Quantum bond vibrations in a C₁₇H₁₃ skeleton with one five-membered ring, one six-membered ring and one eight-membered ring

In a Su–Schrieffer–Heeger model without Coulomb terms, 17 π electrons in all, each of spin ½, move on 17 carbon atoms, bonded along 1–2–3–4–5–6–7–8–9–4, 1–17–16–15–5, 6–10–11–12–13–14–10. The one-electron matrix h has −t on each of the 19 bonds, and each t is the coordinate of its own untruncated oscillator, with the potential (t − 1)²/κ and the quantum ω. In units of an unstrained bond's hopping, κ = 0.4 and ω = 0.05. Enclose the ground energy E, counted from the free oscillators' zero-point energy.

Bounds are rounded outwards (lower ones down, upper ones up), and both terms of a bond's energy are rounded so as to lower it. The tables' gaps come from the printed numbers.

At t = 1, det(x + h) = (x² + x − 1)(x¹⁵ − x¹⁴ − 17x¹³ + 16x¹² + 113x¹¹ − 99x¹⁰ − 376x⁹ + 303x⁸ + 660x⁷ − 481x⁶ − 580x⁵ + 371x⁴ + 204x³ − 107x² − 7x + 2). The occupied Hückel levels are −2.407, −2.057, −1.740, −1.523, −1.261, −1.094, −0.618, −0.488, −0.122, the last singly, which before rounding give −22.500. A Lewis structure that doubles 2–3, 4–9, 5–15, 6–10, 7–8, 11–12, 13–14, 16–17, at t = 1.4, gives E ≤ −8·2.4 = −19.2.

At any geometry the electrons' energy is at least −tr|X|, with X = h − μ, and tr|X| ≤ tr(A + XA⁻¹X)/2 for every matrix A > 0. That is quadratic in the t's, so H lies above a set of softened harmonic oscillators. For μ = 0 and a diagonal A, each atom adds −A/2. A bond gains −ct², with c the mean of 1/A on its two atoms, and its ground energy is −c/(1 − κc) + (ω/2)(√(1 − κc) − 1).
A = 1.9, as in McClelland's bound, gives E ≥ −17·0.95 − 19(0.6667 + 0.0028) = −28.8705. Better, take A = 1.8 on the 13 atoms with two bonds and 2.2 on the four atoms with three bonds:
ten bonds of type 2–2: c = 5/9, 1 − κc = 7/9, energy −0.7143 − 0.003
six bonds of type 2–3: c = 50/99, 1 − κc = 79/99, energy −0.633 − 0.0027
three bonds of type 3–3: c = 5/11, 1 − κc = 9/11, energy −0.5556 − 0.0024
So E ≥ −(13·1.8 + 4·2.2)/2 − 10·0.7173 − 6·0.6357 − 3·0.558 = −28.7612.

From above, relaxing the bonds to t = 1 + κp, with p the bond order, moves the levels to −2.94, −2.55, −2.18, −1.89, −1.55, −1.35, −0.80, −0.60, −0.21, at an elastic cost of 2.729. From the unrounded levels, that determinant gives E ≤ −25.222, and mixing in states with one phonon and one electron–hole pair gives E ≤ −25.244 (20 ms). The tables give upper minus lower bound relative to the upper bound's gain over Hückel, here 2.744. The choice A = |X|, with μ at the Fermi level, makes the inequality exact at one geometry, but here μ lies on the half-filled level, so |X| is singular. The first two rows are worked above, and the last bound is a separate certificate with a full matrix A.
A | E ≥ | gap
a number | −28.8705 | 132%
by number of bonds | −28.7612 | 128%
optimized (20 ms) | −25.433 | 6.9%

The optimized A leaves frequencies of 0.30 to 0.90 times ω. Against the determinant it loses 0.211, 36% of that in the potential's minimum and 64% in zero-point energy, while the phonon admixture gains 0.022. Uncertified:
bonds | relaxed t | mean t in the lower bound
1–2 | 1.21 | 1.21
1–17, 11–12, 13–14, 15–16 | 1.28 | 1.28
2–3 | 1.30 | 1.29
3–4, 6–10 | 1.17 | 1.17
4–5 | 1.19 | 1.19
4–9 | 1.26 | 1.26
5–6, 16–17 | 1.22 | 1.22
5–15 | 1.20 | 1.20
6–7, 12–13 | 1.24 | 1.24
7–8 | 1.27 | 1.27
8–9 | 1.25 | 1.25
10–11, 10–14 | 1.23 | 1.23

one change | range of relaxed t | E ≥, optimized A | E ≤ | gap
ω = 0.03 | as above | −25.377 | −25.235 | 5.2%
ω = 0.3 | as above | −25.976 | −25.338 | 22%
ω = 0.5 | as above | −26.344 | −25.398 | 33%
ω = 1 | as above | −27.164 | −25.515 | 55%
κ = 0.1 | 1.04 to 1.07 | −23.258 | −23.185 | 11%
κ = 0.2 | 1.09 to 1.15 | −23.986 | −23.871 | 8.4%
κ = 0.3 | 1.13 to 1.22 | −24.710 | −24.558 | 7.4%
κ = 1.2 | 1.40 to 2.01 | −31.322 | −30.765 | 6.7%
κ = 1.5 | 1.39 to 2.38 | −33.607 | −32.911 | 6.7%